Borromean windows of ABCD and its parts, in hollow wells

Particles move in the three-dimensional continuum at zero total momentum, with H = Σkᵢpᵢ² + gΣxᵢⱼ v(rᵢⱼ), p = −i∇ and v(r) = −r exp(−r). Here k = ħ²/2m is 1/5 for A, 1/10 for B, 1/3 for C and 1 for D, and x is 1 for AB, 1.2 for AC, 3.4 for AD, 1.4 for BC, 3.7 for BD and 4.4 for CD. For ABC, ABD, ACD, BCD and ABCD, numbered as written, bound the critical g above which H has negative spectrum. Which can be bound while none of their parts is?

Bounds are rounded outwards (lower ones down, upper ones up), which can only narrow a proved window. The table's ratios come from the printed bounds, and are also rounded outwards.

Counting nodes at zero energy shows that p² + gv first binds at g₀ ∈ [0.67668, 0.67669]. So a pair binds at g₀(kᵢ + kⱼ)/x, which is in [0.2030, 0.2031] for AB, [0.3007, 0.3008] for AC, [0.2388, 0.2389] for AD, [0.2094, 0.2095] for BC, [0.2011, 0.2012] for BD and [0.2050, 0.2051] for CD.
If the kinetic energy T is at least Σaᵢⱼpᵢⱼ², with each pᵢⱼ conjugate to rᵢⱼ, then H ≥ 0 for g ≤ g₀ min(a/x). The naive shares (kᵢ + kⱼ)/(number of bodies − 1) drop each pair's overall motion, and Hall and Post's (kᵢ + kⱼ)(mᵢ + mⱼ)/Σm do not. Better still, take a simplex with squared edges Dᵢⱼ, put (Dⱼₗ − Dᵢₗ)/2Dᵢⱼ of each spectator's pₗ into pᵢⱼ, match T whenever pᵢ = −pⱼ and the rest vanish, and tune D until a is nearly proportional to x. Shares and their equations are exact rationals, used unrounded, and decimals of a/x are rounded down. In the other direction, a trial state has negative energy above g = ⟨T⟩/⟨−Σxv⟩.

ABC. For AB, AC and BC, the naive a/x = (3/20, 2/9, 0.1547) gives 0.1015, and Hall and Post's (1/4, 0.1975, 0.2235) gives 0.1336. Edges D₁₂ = 29, D₁₃ = 45 and D₂₃ = 36 give p₁₂ = (p₁ − p₂)/2 − (9/58)p₃, p₁₃ = (p₁ − p₃)/2 + (7/90)p₂ and p₂₃ = (p₂ − p₃)/2 + (2/9)p₁. Matching needs
a₁₂ + 0.1783 a₁₃ + 0.0772 a₂₃ ≈ 0.3
0.4293 a₁₂ + a₁₃ + 0.5216 a₂₃ ≈ 0.5333
0.1189 a₁₂ + 0.3338 a₁₃ + a₂₃ ≈ 0.4333
so T ≈ 0.2273 p₁₂² + 0.2710 p₁₃² + 0.3158 p₂₃². Now a/x ≥ (0.2273, 0.2258, 0.2255), and nothing binds up to 0.1525. A Gaussian with ⟨r²⟩ ≈ (27.6, 40.5, 32.3) has ⟨T⟩ ≤ 0.05567 and ⟨Σxv⟩ ≤ −0.2459, so its energy is negative from g = 0.2264.

ABD. For AB, AD and BD, the naive a/x = (3/20, 3/17, 0.1486) gives 0.1005, and Hall and Post's (9/32, 0.1323, 0.2043) gives only 0.0895. Edges D₁₂ = 43, D₁₃ = 85 and D₂₃ = 76 give p₁₂ = (p₁ − p₂)/2 − (9/86)p₃, p₁₃ = (p₁ − p₃)/2 + (33/170)p₂ and p₂₃ = (p₂ − p₃)/2 + (21/76)p₁. Matching needs
a₁₂ + 0.0936 a₁₃ + 0.0500 a₂₃ ≈ 0.3
0.3656 a₁₂ + a₁₃ + 0.6027 a₂₃ ≈ 1.2
0.1563 a₁₂ + 0.4818 a₁₃ + a₂₃ ≈ 1.1
so T ≈ 0.1992 p₁₂² + 0.6806 p₁₃² + 0.7409 p₂₃². Now a/x ≥ (0.1992, 0.2001, 0.2002), and nothing binds up to 0.1347. A Gaussian with ⟨r²⟩ ≈ (21.5, 38.4, 34.1) has ⟨T⟩ ≤ 0.1099 and ⟨Σxv⟩ ≤ −0.5464, so its energy is negative from g = 0.2012.

ACD. For AC, AD and CD, the naive a/x = (2/9, 3/17, 5/33) gives 0.1025, and Hall and Post's (0.3950, 4/17, 0.1346) gives only 0.0910. Edges D₁₂ = 60, D₁₃ = 77 and D₂₃ = 77 give p₁₂ = (p₁ − p₂)/2, p₁₃ = (p₁ − p₃)/2 + (17/154)p₂ and p₂₃ = (p₂ − p₃)/2 + (17/154)p₁. Matching needs
a₁₂ + 0.1518 a₁₃ + 0.1518 a₂₃ ≈ 0.5333
(1/4) a₁₂ + a₁₃ + 0.3726 a₂₃ ≈ 1.2
(1/4) a₁₂ + 0.3726 a₁₃ + a₂₃ ≈ 1.333
so T ≈ 0.2680 p₁₂² + 0.7678 p₁₃² + 0.9803 p₂₃². Now a/x ≥ (0.2233, 0.2258, 0.2227), and nothing binds up to 0.1506. A Gaussian with ⟨r²⟩ ≈ (26.9, 33.9, 33.5) has ⟨T⟩ ≤ 0.1392 and ⟨Σxv⟩ ≤ −0.6226, so its energy is negative from g = 0.2236.

BCD. For BC, BD and CD, the naive a/x = (0.1547, 0.1486, 5/33) gives 0.1005, and Hall and Post's (0.2874, 0.2335, 0.08658) gives only 0.0585. Edges D₁₂ = 32, D₁₃ = 47 and D₂₃ = 54 give p₁₂ = (p₁ − p₂)/2 + (7/64)p₃, p₁₃ = (p₁ − p₃)/2 + (11/47)p₂ and p₂₃ = (p₂ − p₃)/2 + (5/36)p₁. Matching needs
a₁₂ + 0.0707 a₁₃ + 0.1304 a₂₃ ≈ 0.4333
0.1526 a₁₂ + a₁₃ + 0.4082 a₂₃ ≈ 1.1
0.3713 a₁₂ + 0.5388 a₁₃ + a₂₃ ≈ 1.333
so T ≈ 0.2723 p₁₂² + 0.7121 p₁₃² + 0.8485 p₂₃². Now a/x ≥ (0.1945, 0.1924, 0.1928), and nothing binds up to 0.1301. A Gaussian with ⟨r²⟩ ≈ (23.9, 32.9, 37.6) has ⟨T⟩ ≤ 0.1252 and ⟨Σxv⟩ ≤ −0.6474, so its energy is negative from g = 0.1934.

ABCD. For AB, AC, AD, BC, BD and CD, the naive a/x = (1/10, 4/27, 2/17, 0.1031, 0.09909, 0.1010) gives 0.0670, and Hall and Post's (9/38, 0.1871, 0.1114, 0.2117, 0.1721, 0.06379) gives only 0.0431. Edges D₁₂ = 69, D₁₃ = 101, D₁₄ = 128, D₂₃ = 81, D₂₄ = 111 and D₃₄ = 134 give p₁₂ = (p₁ − p₂)/2 − (10/69)p₃ − (17/138)p₄, p₁₃ = (p₁ − p₃)/2 + (6/101)p₂ + (3/101)p₄, p₁₄ = (p₁ − p₄)/2 + (21/128)p₂ + (33/256)p₃, p₂₃ = (p₂ − p₃)/2 + (16/81)p₁ + (23/162)p₄, p₂₄ = (p₂ − p₄)/2 + (59/222)p₁ + (53/222)p₃ and p₃₄ = (p₃ − p₄)/2 + (27/268)p₁ + (15/134)p₂. Matching needs
a₁₂ + 0.1941 a₁₃ + 0.1129 a₁₄ + 0.0915 a₂₃ + 0.0549 a₂₄ + 0.00013 a₃₄ ≈ 0.3
0.4159 a₁₂ + a₁₃ + 0.1377 a₁₄ + 0.4865 a₂₃ + 0.00073 a₂₄ + 0.1594 a₃₄ ≈ 0.5333
0.3884 a₁₂ + 0.2212 a₁₃ + a₁₄ + 0.0031 a₂₃ + 0.5864 a₂₄ + 0.3609 a₃₄ ≈ 1.2
0.1261 a₁₂ + 0.3129 a₁₃ + 0.0012 a₁₄ + a₂₃ + 0.0683 a₂₄ + 0.1506 a₃₄ ≈ 0.4333
0.1420 a₁₂ + 0.00088 a₁₃ + 0.4410 a₁₄ + 0.1282 a₂₃ + a₂₄ + 0.3745 a₃₄ ≈ 1.1
0.00047 a₁₂ + 0.2806 a₁₃ + 0.3955 a₁₄ + 0.4121 a₂₃ + 0.5457 a₂₄ + a₃₄ ≈ 1.333
so T ≈ 0.1545 p₁₂² + 0.1843 p₁₃² + 0.5219 p₁₄² + 0.2149 p₂₃² + 0.5666 p₂₄² + 0.6774 p₃₄². Now a/x ≥ (0.1545, 0.1535, 0.1534, 0.1534, 0.1531, 0.1539), and nothing binds up to 0.1035. A Gaussian with ⟨r²⟩ ≈ (22.1, 31.0, 37.8, 25.1, 32.7, 39.1) has ⟨T⟩ ≤ 0.1576 and ⟨Σxv⟩ ≤ −1.022, so its energy is negative from g = 0.1543.

Sums of correlated Gaussians (their number and time in brackets) give upper bounds. The last column is the critical g relative to the g at which one of the cluster's pairs first binds, so it is at most 1.
cluster | critical g ≥ | ≤, small basis | ≤, large basis | ratio
ABC | 0.1525 | 0.1846 (8, 0.09 s) | 0.1816 (32, 0.6 s) | [0.750, 0.895]
ABD | 0.1347 | 0.1634 (8, 0.1 s) | 0.1617 (32, 0.8 s) | [0.669, 0.805]
ACD | 0.1506 | 0.1826 (8, 0.1 s) | 0.1807 (32, 0.8 s) | [0.734, 0.882]
BCD | 0.1301 | 0.1581 (8, 0.1 s) | 0.1565 (32, 0.8 s) | [0.646, 0.779]
ABCD | 0.1035 | 0.1333 (10, 0.2 s) | 0.1318 (48, 3.2 s) | [0.514, 0.656]
ABC is bound with no bound part for 0.1816 < g ≤ 0.2030. ABD is bound with no bound part for 0.1617 < g ≤ 0.2011. ACD is bound with no bound part for 0.1807 < g ≤ 0.2050. BCD is bound with no bound part for 0.1565 < g ≤ 0.2011. ABCD has negative spectrum before any pair does, but BCD is only excluded up to 0.1301, so which of them binds first is undecided.